Weighted clusters for a compass-type model on the diamond-decorated square lattice, K = (−1, −1)

Spins 1/2 with Pauli matrices σ = (X, Y, Z) sit on the infinite square lattice with every bond replaced by a bonded pair of sites, each joined to both its ends. Its 2D cell has five sites (A, B1 to B4), and B3(0,1) is B3 shifted by (0,1) cells. Each cell's ten bonds form two symmetry classes:
class 1, K₁ = −1: x-bonds A–B1, A–B2, A–B3(0,1), A–B4(0,1); y-bonds A–B1(1,0), A–B2(1,0), A–B3, A–B4 (making a connected net)
class 2, K₂ = −1: z-bonds B1–B2, B3–B4 (making dimers)
H = Σ K σᵞᵢσᵞⱼ counts each bond once. Here γ is the bond's own axis. Bound the ground-state energy per site, e.

Bounds are rounded outwards (lower ones down, upper ones up). Gaps and percentages come from the printed numbers.

Let k₁, k₂ be the means of ⟨σᵞσᵞ⟩ over each class. Then e = −1.6 k₁ − 0.4 k₂. A symmetry that permutes the bonds' axes permutes X, Y and Z with them, by a rotation that includes time reversal if the permutation is odd. A site's half of its bonds splits by axis into anticommuting sums, with norms (2, 2) at A and (0.5, 0.5, 0.5) at B1. Their squares add, so e ≥ −(1/5)√(2² + 2²) − (4/5)√(0.5² + 0.5² + 0.5²) ≥ −1.2586.

Any state bounds e from above. These repeat a unit along the given cell vectors, perhaps with commuting or disjoint gates on top, so that interval arithmetic can evaluate them on the infinite lattice.
optimized unit | repeated by | e ≤
five unentangled spins | (1,0) (0,1) | −0.8 + 10⁻⁶
five spins with 10 commuting gates exp(−iθSᶻSᶻ), one a bond, in local axes | (1,0) (0,1) | −0.9489
one 15-site cluster | (1,1) (1,−2) | −0.9547
one 15-site cluster joined by two 4-site gates | (1,1) (1,−2) | −0.9634

For Anderson's cluster bound, spread one cell's total couplings, −8 for k₁ and −2 for k₂, over the matching terms in a cluster, to make an operator W. Averaged over its symmetry copies, ⟨W⟩ = 5e in the ground state, so e ≥ λ/5 for its lowest eigenvalue λ. The weights can be tuned, and other terms added with weights that cancel over equivalent places, since neither changes that average. These are six of 48 clusters tried with tuned weights, each the best trade-off of bound and simplicity in its size range, except IV, picked as a weaker contrast:
I, a class-1 bond with three of its eight neighbours: A, B1, B2, A(−1,0), B3
II, a triangle with three of its seven neighbours and one further site: A, B1, B2, A(−1,0), B3, B4, A(0,−1)
III, a triangle with five of its seven neighbours and one further site: A, B1, B2, A(−1,0), B1(1,0), B2(1,0), A(1,0), B3, B4
IV, A with its eight neighbours: A, B1, B2, B3, B4, B1(1,0), B2(1,0), B3(0,1), B4(0,1)
V, a class-2 bond with its two neighbours and six further sites: B1, B2, A, A(−1,0), B1(1,0), B1(−1,0), B2(1,0), B2(−1,0), A(1,0), A(−2,0)
VI, A with its eight neighbours and four further sites: A, B1, B2, B3, B4, B1(1,0), B2(1,0), B3(0,1), B4(0,1), A(1,0), A(−1,0), A(0,1), A(0,−1)

The table has certified lower bounds on e, with the number of free weights in brackets. The gap is from a row's best bound to the best trial state's energy, relative to that energy's magnitude, 0.9634.
cluster | sites | bonds by class | equal weights | tuned weights | added pair terms | added four-site terms | gap | seconds
I | 5 | 5+1 | −1.1809 | −1.1170 (4) | −1.1130 (16) | −1.1130 (28) | 16% | 0.1
II | 7 | 8+2 | −1.1295 | −1.0549 (1) | −1.0418 (5) | −1.0418 (11) | 8.1% | 0.3
III | 9 | 10+3 | −1.1984 | −1.0549 (6) | −1.0305 (31) | not run | 7.0% | 2
IV | 9 | 8+4 | −1.2673 | none free | −1.0752 (1) | none free | 12% | 0.3
V | 10 | 12+3 | −1.0962 | −1.0325 (3) | −1.0283 (18) | not run | 6.7% | 0.7
VI | 13 | 16+4 | −1.1052 | −1.0363 (1) | −1.0147 (6) | not run | 5.3% | 11
On VI, tuned weights close 49% of the gap from −1.1052 and added pair terms 15%. The 7 sites of II beat the 9 of IV by 0.0334.

Number the sites of V from 1 to 10. Each row's terms share its weight evenly.
for | terms | equal weight | mean in a ground state of that W | tuned weight
k₁ | 1–3, 1–4, 2–3, 2–4 | −8/3 | 0.563 | −3.92
k₁ | 3–5, 3–7, 4–6, 4–8 | −8/3 | 0.387 | −2.77
k₁ | 5–9, 6–10, 7–9, 8–10 | −8/3 | 0.847 | −1.31
k₂ | 1–2 | −2/3 | 0.396 | −0.88
k₂ | 5–7, 6–8 | −4/3 | 0.320 | −1.12
Equal weights let k₁ be 0.387 on 3–5 but 0.847 on the equivalent 5–9. Tuning gives these two terms the weights −0.69 and −0.33, and both means become 0.526 in a mixture of the tuned W's lowest states. With these rounded weights, interval Cholesky factorization proves W ≥ −5.1632, so e ≥ −1.0327. The table's −1.0325 comes from a separate certificate, with the weights tuned to seven decimals.

That optimum still tells apart operators that the lattice makes equivalent. Added terms equalize the set below, the best of up to four tried, using two of the 15 further free weights.
added terms | mean beforehand | weight
X₁X₂, Y₁Y₂ | 0.261 | 0.03
X₅X₇, Y₆Y₈ | 0.157 | −0.22
X₆X₈, Y₅Y₇ | 0.366 | 0.19
The five earlier weights are now −4.06, −3.18, −0.76, −0.93, −1.07. With this rounding, W ≥ −5.1417, so e ≥ −1.0284, a gain of 0.0043. The table's −1.0283 comes from a separate certificate, with all 18 free weights tuned to seven decimals.

The best lower bound is the table's entry for VI with added pair terms, whose certificate isn't printed. So −1.0147 ≤ e ≤ −0.9634, which is 0.1634 to 0.2147 below the unentangled state's −0.8. Diagonalizing 10 sites with periods (1,1) (1,−1) gives an uncertified −0.9844.
uncertified mean | optimum of cluster VI | best trial state | difference × coefficient in e
k₁ | 0.5158 | 0.4934 | 0.0358
k₂ | 0.4736 | 0.4352 | 0.0154
The last column adds up to 0.0512, which differs from cluster VI's gap of 0.0513 owing to rounding.

Retuning cluster V, without added terms, at other values of K₂ gives these bounds, beside its uncertified means:
K₂ | e ≥ | k₁ | k₂
−1.75 | −1.2042 | 0.47 | 0.64
−1.5 | −1.1420 | 0.49 | 0.60
−1.25 | −1.0844 | 0.51 | 0.55
−0.75 | −0.9910 | 0.56 | 0.34
−0.5 | −0.9681 | 0.60 | 0.08
0 | −0.9919 | 0.62 | −0.21
Used as a trial state at another K₂, the original ground state has energy e + (0.4 k₂)(K₂ + 1), which can't be below that row's bound. Since e ≤ −0.9634, K₂ = −0.5 gives k₂ ≥ (−0.9681 + 0.9634)/0.2 ≥ −0.024 and K₂ = −1.75 gives k₂ ≤ (−1.2042 + 0.9634)/(−0.3) ≤ 0.803.